Is there a complete gap above band 3 of a hexagonal lattice with plane group p6?

An atom in the infinite continuum has H = −∇² + V with

V = 2 [cos(2x − y) + cos(x − 2y) + cos(x + y)] + 2 [cos(4x − y) + cos(3x − 4y) + cos(x + 3y)].

The coordinates are the phases bᵢ·r of the cell's reciprocal basis, so ∇² = ∂x² + ∂x∂y + ∂y², with energies in units of ħ²b₁²/2m. Reciprocal vectors G = (h, j) have integer entries, and |G|² = h² + hj + j². Bound Δ = min E₄(k) − max E₃(k), over the whole Brillouin zone of the primitive cell.

Bounds are rounded outwards (lower ones down, upper ones up), and squared distances are rounded up. Percentages and bounds on Δ come from the printed numbers, unless marked “before rounding” or “by slope”.

Term by term V ≥ −(2×3 + 2×3) = −12, and subdividing the cell proves V ≥ v = −5.39. Treated as separate oscillators (uncertified), the wells give no gap above band 3, to the digits shown.

well at (in units of π) | per primitive cell | V | curvatures κ | quanta √(2κ) | lowest level
(0.03, 0.84) | 6 | −5.38 | 16.4, 29.0 | 5.73, 7.62 | 1.30
(0.71, 0.18) | 6 | −5.37 | 16.0, 29.6 | 5.66, 7.69 | 1.31
(2/3, 4/3) | 2 | 3.00 | 10.5, 10.5 | 4.58, 4.58 | 7.58

Symmetry and time reversal leave 1/6 of the zone, a triangle with corners Γ = (0, 0), K′ = (2/3, −1/3) and K = (1/3, 1/3), where |k|² ≤ 1/3. Plane waves up to a cutoff give upper bounds. On the rest H(k) ≥ d(G) = (|G| − |k|max)² − 5.39. If every d exceeds −0.4, subtracting Σ V|G⟩⟨G|V/(d + 0.4) over them (Schur) gives a lower matrix, whose levels below −0.4 are lower bounds at every k. Where a coarse search puts the edges, the two matrices give:

G² up to | waves | least d | E₃ at Γ | E₄ at Γ
3 | 13 | (√4 − 0.577)² − 5.39 ≈ −3.4 | ≤ 0.001, no lower bound | ≤ 0.001, no lower bound
4 | 19 | (√7 − 0.577)² − 5.39 ≈ −1.1 | ≤ −0.261, no lower bound | ≤ −0.249, no lower bound
13 | 55 | (√16 − 0.577)² − 5.39 ≈ 6.3 | [−1.278, −0.882] | [−0.943, −0.631]
27 | 97 | (√28 − 0.577)² − 5.39 ≈ 16.8 | [−1.063, −1.040] | [−0.777, −0.765]
49 | 187 | (√52 − 0.577)² − 5.39 ≈ 38.6 | [−1.05415, −1.05366] | [−0.77292, −0.77249]
81 | 301 | (√84 − 0.577)² − 5.39 ≈ 68.4 | [−1.054021, −1.054016] | [−0.772807, −0.772802]

With 301 waves, the symmetry points and corners show that Δ ≤ −0.772 + 1.055 = 0.283:

k | levels for V = 0 | lower bands, roughly | E₃ | E₄
Γ | 0, 1 (×6) | −1.51, −1.05 | [−1.055, −1.054] | [−0.773, −0.772]
M = (1/2, 0) | 1/4 (×2), 3/4 (×2) | −1.37, −1.32 | [−1.155, −1.154] | [−0.653, −0.652]
K′ | 1/3 (×3), 4/3 (×3) | −1.32, −1.32 | [−1.238, −1.237] | [−0.523, −0.522]

In between, use that H(k) − |k|² is affine in k. Cut the domain into six cells and freeze the three lowest states of each centre. Their top Ritz value is at least E₃ and convex in k, so the corners prove E₃ ≤ −1.008:

corners | top Ritz value there
Γ, (1/6, −1/12), (1/6, 1/6) | −1.008, −1.054, −1.092
(1/6, −1/12), (1/3, −1/6), (1/6, 1/6) | −1.066, −1.107, −1.062
(1/6, 1/6), (1/3, −1/6), (1/3, 1/12) | −1.106, −1.063, −1.144
(1/6, 1/6), (1/3, 1/12), K | −1.131, −1.135, −1.215
(1/3, −1/6), (1/2, 0), K | −1.026, −1.144, −1.133
(1/3, −1/6), K′, (1/2, 0) | −1.122, −1.211, −1.098

For E₄, cut the domain afresh, and in each cell add to the lower matrix a large multiple of the projector on the centre's three lowest states. That has rank three, so the least eigenvalue μ is still at most E₄. For any point c, μ − |k − c|² is concave in k, so its least value at the corners bounds the whole cell. With rounded entries this gives E₄ ≥ −0.782:

corners | μ there | c | squared distance to c | least difference
Γ, (1/12, −1/24), (1/12, 1/12) | −0.782, −0.769, −0.753 | Γ | 0, 0.006, 0.021 | −0.782
(1/12, −1/24), (1/6, −1/12), (1/12, 1/12) | −0.768, −0.746, −0.754 | (0.08, −0.04) | 0.001, 0.006, 0.016 | −0.770
(1/12, 1/12), (1/6, −1/12), (1/6, 1/6) | −0.741, −0.769, −0.681 | (1/6, −1/12) | 0.021, 0, 0.063 | −0.769
(1/6, −1/12), (1/3, −1/6), (1/6, 1/6) | −0.748, −0.687, −0.717 | (0.17, −0.02) | 0.005, 0.025, 0.035 | −0.753
(1/6, 1/6), (1/3, −1/6), K | −0.667, −0.769, −0.556 | (0.33, −0.13) | 0.067, 0.002, 0.217 | −0.773
(1/3, −1/6), K′, K | −0.681, −0.578, −0.690 | (0.33, 0.09) | 0.066, 0.151, 0.061 | −0.751

Conversely, E₃ ≥ −1.054021 at Γ and E₄ ≤ −0.772802 there too, so Δ ≤ 0.281219. The slack is the distance to that, as a share of its size. Now bisect the worst cell repeatedly, each half keeping its parent's bound if that is better. Here the corner values and distances aren't rounded. For comparison, the last column uses only that √(E + 5.39) has slope at most 1 in k, with at least as many cells.

cells | max E₃ ≤ | min E₄ ≥ | Δ ≥ | slack | time | Δ ≥, by slope
1 + 1 | −0.881 | −0.865 | 0.016 | 94% | 83 ms | −2.362
6 + 6 | −1.008 | −0.782 | 0.226 | 20% | 0.6 s | −1.055
24 + 24 | −1.053993 | −0.772807 | 0.281186 | 0.012% | 2.6 s | −0.402

So 0.281186 ≤ Δ ≤ 0.281219, and the gap is complete. Before rounding, the cutoff's uncertainty in the two levels behind the upper bound makes up 24% of this interval. Discarding the cells whose bounds rule them out puts the maximum within 0.0091 of Γ and the minimum within 0.019 of Γ, up to symmetry.

The same proof at other depths gives:

V scaled by | max E₃ | min E₄ | Δ
0.25 | [0.663, 0.664] | [0.696, 0.697] | [0.032, 0.034]
0.5 | [0.185, 0.186] | [0.293, 0.294] | [0.107, 0.109]
0.75 | [−0.395, −0.394] | [−0.200, −0.199] | [0.194, 0.196]
1 | [−1.054021, −1.053993] | [−0.772807, −0.772802] | [0.281186, 0.281219]